The spinless Salpeter equation for a particle of mass 0.5 in a harmonic trap with a Gaussian dimple

In the continuum in three dimensions (ħ = c = 1), H = √(p² + 0.25) + V(r), with V = r²/2 − e^(−2r²). Bound the lowest level E for ℓ = 0, 1 and 3. Gaps are relative to the kinetic energy, without the rest mass.

Bounds are rounded outwards (lower ones down, upper ones up). Gaps and other percentages come from the printed numbers.

Two local substitutes for the root give lower bounds. One is Herbst's inequality, which in the sector ℓ is |p| ≥ C/r with C = 2Γ(ℓ/2 + 1)²/Γ(ℓ/2 + ½)². It's applied after √(p² + 0.25) ≥ s|p| + 0.5√(1 − s²) for any s in [0, 1]. The other uses that the square root is operator monotone: for any φ(r), 0.25 + p² ≥ M = 0.25 + φ′ + (2ℓ + 2)φ/r − φ², so H ≥ V + √M if M ≥ 0. From above, the root lies below each tangent (0.25 + p² + μ²)/(2μ), which gives a Schrödinger operator, and Ritz's method can take it exactly in momentum space. All bounds are proved in interval arithmetic. Brackets show the gap to the best bound on the other side.

For ℓ = 0, where the kinetic energy is about 1.07 (uncertified):
- With C = 2/π and s = 0.92, V + 0.92C/r ≥ 0.667, with its minimum at r ≈ 0.58, and the mass adds about 0.196, so E ≥ 0.86 (76%).
- φ = 2.2r/(1 + r²) gives M = 0.25 + 6.6/(1 + r²) − 9.24r²/(1 + r²)² and E ≥ 1.47 (19%), tightest at r ≈ 0.93.
- φ = 1.9r/(1 + r²) + 0.79r/(4 + r²) gives M = 0.25 + 5.7/(1 + r²) + 2.37/(4 + r²) − 7.41r²/(1 + r²)² − 3.002r²/((1 + r²)(4 + r²)) − 2.2041r²/(4 + r²)² and E ≥ 1.50 (16%), tightest at r ≈ 0.79.
- The best φ solves a Klein–Gordon problem: a validated node count shows 0.25 + p² ≥ max(1.55 − V, 0)², so E ≥ 1.55 (12%).
- The nonrelativistic tangent μ = 0.5 adds 0.5 to the level of p² + V, at most 1.980, so E ≤ 2.48 (87%).
- The tangent μ = 1.6 adds about 0.878 to the level of p²/3.2 + V, at most 0.917, so E ≤ 1.80 (23%).
- The radial function e^(−1.8r) has ⟨V⟩ ≈ 0.085 and ⟨p²⟩ = 3.24, so Jensen's inequality would put its kinetic term below 1.869. Its momentum density, ∝ p²/(p² + 3.24)⁴, gives about 1.632, so E ≤ 1.72 (16%).
- Polynomials of 4, 6 and 8 terms times e^(−4r) give E ≤ 1.6772, 1.6750 and 1.6749 (1.8 s).
So 1.55 ≤ E ≤ 1.6749, a gap of 12%. The last Ritz step gained under 0.1% of that.

For ℓ = 1, where the kinetic energy is about 1.52 (uncertified):
- With C = π/2 and s = 0.96, V + 0.96C/r ≥ 1.872, with its minimum at r ≈ 0.99, and the mass adds about 0.140, so E ≥ 2.01 (39%).
- φ = 3r/(1 + r²) gives M = 0.25 + 15/(1 + r²) − 15r²/(1 + r²)² and E ≥ 2.32 (19%), tightest at r ≈ 1.2.
- φ = 1.5r/(1 + r²) + 3.5r/(4 + r²) gives M = 0.25 + 7.5/(1 + r²) + 17.5/(4 + r²) − 5.25r²/(1 + r²)² − 10.5r²/((1 + r²)(4 + r²)) − 19.25r²/(4 + r²)² and E ≥ 2.44 (11%), tightest at r ≈ 1.1.
- The best φ gives E ≥ 2.536 (4.5%).
- The nonrelativistic tangent μ = 0.5 adds 0.5 to the level of p² + V, at most 3.4995, so E ≤ 4.000 (96%).
- The tangent μ = 2 adds 1.0625 to the level of p²/4 + V, at most 1.6457, so E ≤ 2.709 (11%).
- The radial function r e^(−2.2r) has ⟨V⟩ ≈ 0.5805 and ⟨p²⟩ = 4.84, so Jensen's inequality would put its kinetic term below 2.2562. Its momentum density, ∝ p⁴/(p² + 4.84)⁶, gives about 2.0659, so E ≤ 2.647 (7.3%).
- Polynomials of 4, 6 and 8 terms times r e^(−4r) give E ≤ 2.60490, 2.60487 and 2.60479 (2.1 s).
So 2.536 ≤ E ≤ 2.60479, a gap of 4.5%. The last Ritz step gained 0.12% of that.

For ℓ = 3, where the kinetic energy is about 2.30 (uncertified):
- With C = 9π/8 and s = 0.98, V + 0.98C/r ≥ 3.422, with its minimum at r ≈ 1.5, and the mass adds about 0.099, so E ≥ 3.52 (22%).
- φ = 3.4r e^(−0.5r) gives M = 0.25 + 30.6e^(−0.5r) − 1.7r e^(−0.5r) − 11.56r²e^(−r) and E ≥ 3.88 (6.2%), tightest at r ≈ 1.6.
- φ = 3.8r e^(−0.5r) − 0.8r/(1 + r²) gives M = 0.25 + 34.2e^(−0.5r) − 1.9r e^(−0.5r) − 7.2/(1 + r²) − 14.44r²e^(−r) + 6.08r²e^(−0.5r)/(1 + r²) + 0.96r²/(1 + r²)² and E ≥ 3.90 (5.3%), tightest at r ≈ 0.40 and 1.5.
- The best φ gives E ≥ 3.993 (1.3%).
- The nonrelativistic tangent μ = 0.5 adds 0.5 to the level of p² + V, at most 6.3616, so E ≤ 6.862 (125%).
- The tangent μ = 2.8 adds about 1.4446 to the level of p²/5.6 + V, at most 2.6585, so E ≤ 4.104 (4.8%).
- The radial function r³ e^(−3r) has ⟨V⟩ ≈ 1.1873 and ⟨p²⟩ = 9, so Jensen's inequality would put its kinetic term below 3.0414. Its momentum density, ∝ p⁸/(p² + 9)¹⁰, gives about 2.8868, so E ≤ 4.075 (3.6%).
- Polynomials of 4, 6 and 8 terms times r³ e^(−5r) give E ≤ 4.02223, 4.02205 and 4.02198 (2.2 s).
So 3.993 ≤ E ≤ 4.02198, a gap of 1.3%. The last Ritz step gained 0.24% of that.

The step from ℓ = 0 to ℓ = 1 is therefore between 0.86 and 1.06.